Temple's bound for an excited level of Li₂He₄H¹⁴⁺ as a piece of the face-centred cubic lattice

Nuclei 1–7, of charges 3, 2, 2, 1, 2, 2, 3, are fixed at (0,1,1), (1,1,0), (1,1,2), (2,1,1), (3,0,1), (3,2,1) and (4,1,1), in units of 1/√2. An electron in ℝ³, at distances r₁, …, r₇ from them, has H = −½Δ − 3/r₁ − 2/r₂ − 2/r₃ − 1/r₄ − 2/r₅ − 2/r₆ − 3/r₇ in atomic units. We enclose the lowest level E that transforms like x under D₂d, about the centroid, from a trial function's mean ⟨H⟩ and variance σ².

Bounds are rounded outwards (lower ones down, upper ones up), and gaps come from the printed numbers. Each basis's ⟨H⟩ and Eckart's numerator are rounded up, and ρ and Eckart's denominator down.

The point group D₂d makes the sites within {1,7} and {2,3,5,6} equivalent. The distances, which the sums use unrounded, are
site | to 1 | to 2 | to 3 | to 4 | to 5 | to 6 | to 7 | others' charge/distance, summed
1 | 0 | 1 | 1 | 1.41 | 2.24 | 2.24 | 2.83 | 7.56
2 | 1 | 0 | 1.41 | 1 | 1.73 | 1.73 | 2.24 | 9.07
4 | 1.41 | 1 | 1 | 0 | 1 | 1 | 1.41 | 12.2

All trial functions below have E's symmetry. If ρ is at most the next level of that symmetry, then ⟨(H−E)(H−ρ)⟩ ≥ 0, so E ≥ ⟨H⟩ − σ²/(ρ − ⟨H⟩) once ⟨H⟩ < ρ. Birman–Schwinger with N Sturmian shells on each of the 7 sites and a bounded tail certifies these floors under the first three such levels:
N | lowest | second | third | time
2 | −24.6 | −20.2 | −15.8 | 50 ms
4 | −15.5 | −12.0 | −8.85 | 40 ms
6 | −13.5 | −10.5 | −7.45 | 70 ms
8 | −12.9 | −9.89 | −7.26 | 0.2 s
12 | −12.7 | −9.61 | −7.21 | 0.9 s
16 | −12.64 | −9.548 | −7.197 | 5.1 s
So take ρ = −9.55.

As a first trial function u, add up
e^(−0.8rᵢ²) + 10e^(−4rᵢ²) + 7e^(−25rᵢ²) for i = 1, and its negative for i = 7;
e^(−0.8rᵢ²) + 3e^(−4rᵢ²) + e^(−25rᵢ²) for i = 2,3, and its negative for i = 5,6.
With T = −½Δ and V = T − H, normalized u has ⟨T⟩ = 3.86, ⟨V⟩ = 16.10, ‖Tu‖² = 54.9, 2⟨Tu,Vu⟩ = 207.1 and ⟨V²⟩ = 319.5. So ⟨H⟩ is in [−12.24, −12.23] and σ² = ‖Hu‖² − ⟨H⟩² ≈ 54.9 − 207.1 + 319.5 − 149.7, from unrounded integrals, is at most 17.7, which gives E ≥ −12.24 − 17.7/2.68 ≥ −18.9.

Now give each site Gaussians with exponents 0.08×2.5ʲ, j = 0–32 for s, 0–16 for p, 0–7 for d and 2–5 for f, and keep their combinations of that symmetry; the interval integrals take 45 s. Temple uses the Ritz vector, and Lehmann's bound is Temple's maximized over the basis, which grows in j or in angular momentum, whichever gives the smaller σ². The split is the percentage of σ² within 0.04 of a site, from 0.04 to 0.4, and beyond 0.4 (uncertified).
basis | size | ⟨H⟩ | σ² ≤ | split | Temple | Lehmann | its gap/(−E)
s, j≤4 | 10 | −12.01 | 19.5 | 35/51/14 | −20.0 | −17.7 | 45%
s, j≤7 | 16 | −12.36 | 14.6 | 77/15/8 | −17.6 | −15.6 | 26%
s, j≤11 | 24 | −12.37 | 4.23 | 61/11/28 | −13.9 | −13.7 | 11%
s, j≤16 | 34 | −12.375 | 1.88 | 14/24/62 | −13.05 | −12.97 | 4.7%
sp, j≤16 | 102 | −12.5973 | 0.358 | 68/8/24 | −12.715 | −12.697 | 0.79%
sp, j≤21 | 112 | −12.5973 | 0.146 | 22/19/59 | −12.646 | −12.635 | 0.30%
spd, j≤21 | 160 | −12.60242 | 0.0320 | 79/4/17 | −12.6130 | −12.6121 | 0.077%
spd, j≤26 | 170 | −12.60242 | 0.00958 | 28/15/57 | −12.6056 | −12.6052 | 0.022%
spdf, j≤26 | 198 | −12.602619 | 0.00321 | 79/8/13 | −12.60368 | −12.60359 | 0.0077%
spdf, j≤32 | 210 | −12.602619 | 0.000870 | 22/28/50 | −12.60291 | −12.60285 | 0.0018%
In the last row Temple's bound is 0.000870/3.05 ≈ 0.00029 under ⟨H⟩, and beats the Sturmian floor −12.64.

Raising the top exponent from 1.8×10⁹ to 4.3×10¹¹ divides σ² by 3.7 and lifts Temple's bound by 0.00077, while the unrounded ⟨H⟩ moves by less than 10⁻⁹. A missing cusp costs variance in proportion to (charge × ψ)² at the site. The best ψ has |ψ| = 1.7 at {1,7}, |ψ| = 0.50 at {2,3,5,6} and |ψ| < 0.0001 at {4}, which, counting every site, predicts shares of 93%, 7% and <1%; within 0.04 of the sites, the row spdf, j≤26 has 92%, 8% and <1%. In the row s, j≤7, Lehmann's vector cuts Temple's error, measured from −12.602619, 1.7-fold although only 80% of it is the wanted state; 11% is the last row's second Ritz state, at −9.50.

Leaving out some of the 210 functions moves the two unrounded bounds as follows:
left out | ⟨H⟩ rises by | Lehmann falls by
j>11 | 4.6×10⁻⁵ | 0.36
exponents up to 0.2 | 7.6×10⁻⁸ | 1.7×10⁻⁶
p | 0.0069 | 0.052
d | 0.0014 | 0.011
f | 0.00019 | 0.0016
those on {1,7} | 0.45 | 0.20
those on {2,3,5,6} | 0.068 | 0.041
those on {4} | 0.00010 | 0.0012

The second level's floor from N = 2, −20.2, is under E itself and can't serve as ρ. With ρ = −12 from N = 4, Temple's last gap would be 0.0014 in place of 0.00029. Lehmann's method with two levels under ρ = −7.2 gives E ≥ −12.60275. Its floor for the second level of this symmetry, with the second Ritz value, puts that level in [−9.50171, −9.50145], which is [3.10090, 3.10130] above E. By Eckart's inequality, at most (⟨H⟩ − E)/(ρ − E) ≤ 0.00014/3.05 ≤ 4.6×10⁻⁵ of the last Ritz vector's squared norm lies outside the true state. Altogether −12.60275 ≤ E ≤ −12.602619.